Exactly solvable pieces for the spin-1/2 Heisenberg model on a 3/8-depleted body-centred cubic lattice, J = (1, 1)

Spins 1/2 sit on an infinite body-centred cubic lattice with 3/8 of its sites removed. Its 3D cell has five sites (A1, A2, B, C1, C2), and B(0,0,−1) is B shifted by (0,0,−1) cells. Each cell's twelve bonds form two symmetry classes:
class 1, J₁ = 1: A1–B, A1–B(0,0,−1), A2–B, A2–B(0,−1,0) (making sheets)
class 2, J₂ = 1: A1–C1, A1–C1(−1,0,0), A1–C2, A1–C2(1,0,0), A2–C1, A2–C1(−1,0,0), A2–C2(0,−1,1), A2–C2(1,−1,1) (making sheets)
H = Σ J Sᵢ·Sⱼ counts each bond once, with ħ = 1. Bound the ground-state energy per site, e.

Decimal bounds are rounded outwards (lower ones down, upper ones up). Gaps and percentages come from the printed numbers.

Let cₖ be the mean of ⟨S·S⟩ over class k. The classes have 4/5 and 8/5 bonds per site, so e = (4/5)c₁ + (8/5)c₂. An operator inequality on a small piece, averaged over its symmetry copies, constrains c₁ and c₂ in any state. Minimizing e under such constraints gives a lower bound. A piece's sites are numbered as listed, and a sum of spins shares its letter with its quantum number.

Single bonds allow −3/4 ≤ c₁, c₂ ≤ 1/4, so e ≥ −9/5, with the optimum c = (−3/4, −3/4).

Stars.
(a) On the six-arm star {A1, B, C1, C2, B(0,0,−1), C1(−1,0,0), C2(1,0,0)}, K = S₂+…+S₇ and T = S₁+K give S₁·K = (1/2)T(T+1) − (1/2)K(K+1) − 3/8, with minimum −2 at (K, T) = (3, 5/2) (next −3/2 at (2, 3/2), then −1 at (1, 1/2)). Its bonds 1–2, 1–5 (class 1) and 1–3, 1–4, 1–6, 1–7 (class 2) give 2c₁ + 4c₂ ≥ −2, which the last optimum's −9/2 violates.
By (a), e = (2/5)(2c₁ + 4c₂) ≥ −4/5, now at c = (−1/4, −3/8).

Complete multipartite pieces.
(b) On the complete bipartite graph of 2 + 3 sites {A1, A2, B, C1, C1(−1,0,0)}, K = S₁+S₂, L = S₃+S₄+S₅ and T = K+L give K·L = (1/2)T(T+1) − (1/2)L(L+1) − (1/2)K(K+1), with minimum −5/2 at (K, L, T) = (1, 3/2, 1/2) (next −1 at (1, 1/2, 1/2) and (1, 3/2, 3/2)). Its bonds 1–3, 2–3 (class 1) and 1–4, 1–5, 2–4, 2–5 (class 2) give 2c₁ + 4c₂ ≥ −5/2, which the last optimum's −2 satisfies.
They gain nothing, as c = (−1/4, −3/8) still satisfies all 3 inequalities kept for these pieces. The others are 4c₂ ≥ −2, from equal weights on the square {A1, A2, C1, C1(−1,0,0)} (opposite corners first); and 2c₁ + 2c₂ ≥ −2, from equal weights on the square {A1, A2, B, C1} (opposite corners first).

Trial states give upper bounds.
Put B, C1 and C2 down and A1 and A2 up in every cell. Then 4 of 4 and 8 of 8 bonds are antiparallel, so c = (−1/4, −1/4) and e ≤ −3/5 = −0.6.
On each antiparallel bond, with i up and j down, now apply exp(−2iθ SˣᵢSʸⱼ), and write s = sin θ, u = cos θ. These gates commute, and a partner of spin S shortens a site's mean spin by u^(2S). Summing 2S over a site's partners gives m = 6 (A1, A2) and 4 (B, C1, C2). With g = uᵐ⁻¹, a gated bond's ⟨S·S⟩ is multiplied by gᵢgⱼ + s(gᵢ + gⱼ):
  c₁ = −(1/4)u⁸ − (1/4)su³ − (1/4)su⁵
  c₂ = −(1/4)u⁸ − (1/4)su³ − (1/4)su⁵
At s = 0.21, c ≈ (−0.3047, −0.3047) and e ≤ −0.7312.

Each row keeps the pieces above it, except in the last column. Gaps run from the exact fractions above to the −0.7312 of the gated state, relative to its magnitude.
pieces added | inequalities kept for these pieces (the strongest for each left side) | e ≥ | gap | e ≥ from these and single bonds
single bonds | 4 | −1.8000 | 146% | −1.8000
stars | 6 | −0.8000 | 9.4% | −0.8000
complete multipartite pieces | 3 | −0.8000 | 9.4% | −1.0000
The last column also rests on:
  for complete multipartite pieces, e = (2/5)(2c₁ + 4c₂) ≥ −1
Of the inequalities kept in all rows together, five aren't printed above, as no bound in the table needs them.

So −0.8000 ≤ e ≤ −0.7312. With e ≤ −0.7312, single bonds and the lettered inequalities force −0.625 ≤ c₂ ≤ −0.082.

Varying J₂ alone also uses:
  4c₁ ≥ −3/2, from equal weights on the four-arm star {B, A1, A2, A1(0,0,1), A2(0,1,0)}
  4c₂ ≥ −3/2, from equal weights on the four-arm star {A1, C1, C2, C1(−1,0,0), C2(1,0,0)}
The bound is then a broken line:
J₂ | optimal c | e ≥
0 to 1 | (−3/8, −5/16) | −3/10 − (1/2)J₂
1 to 2 | (−1/4, −3/8) | −1/5 − (3/5)J₂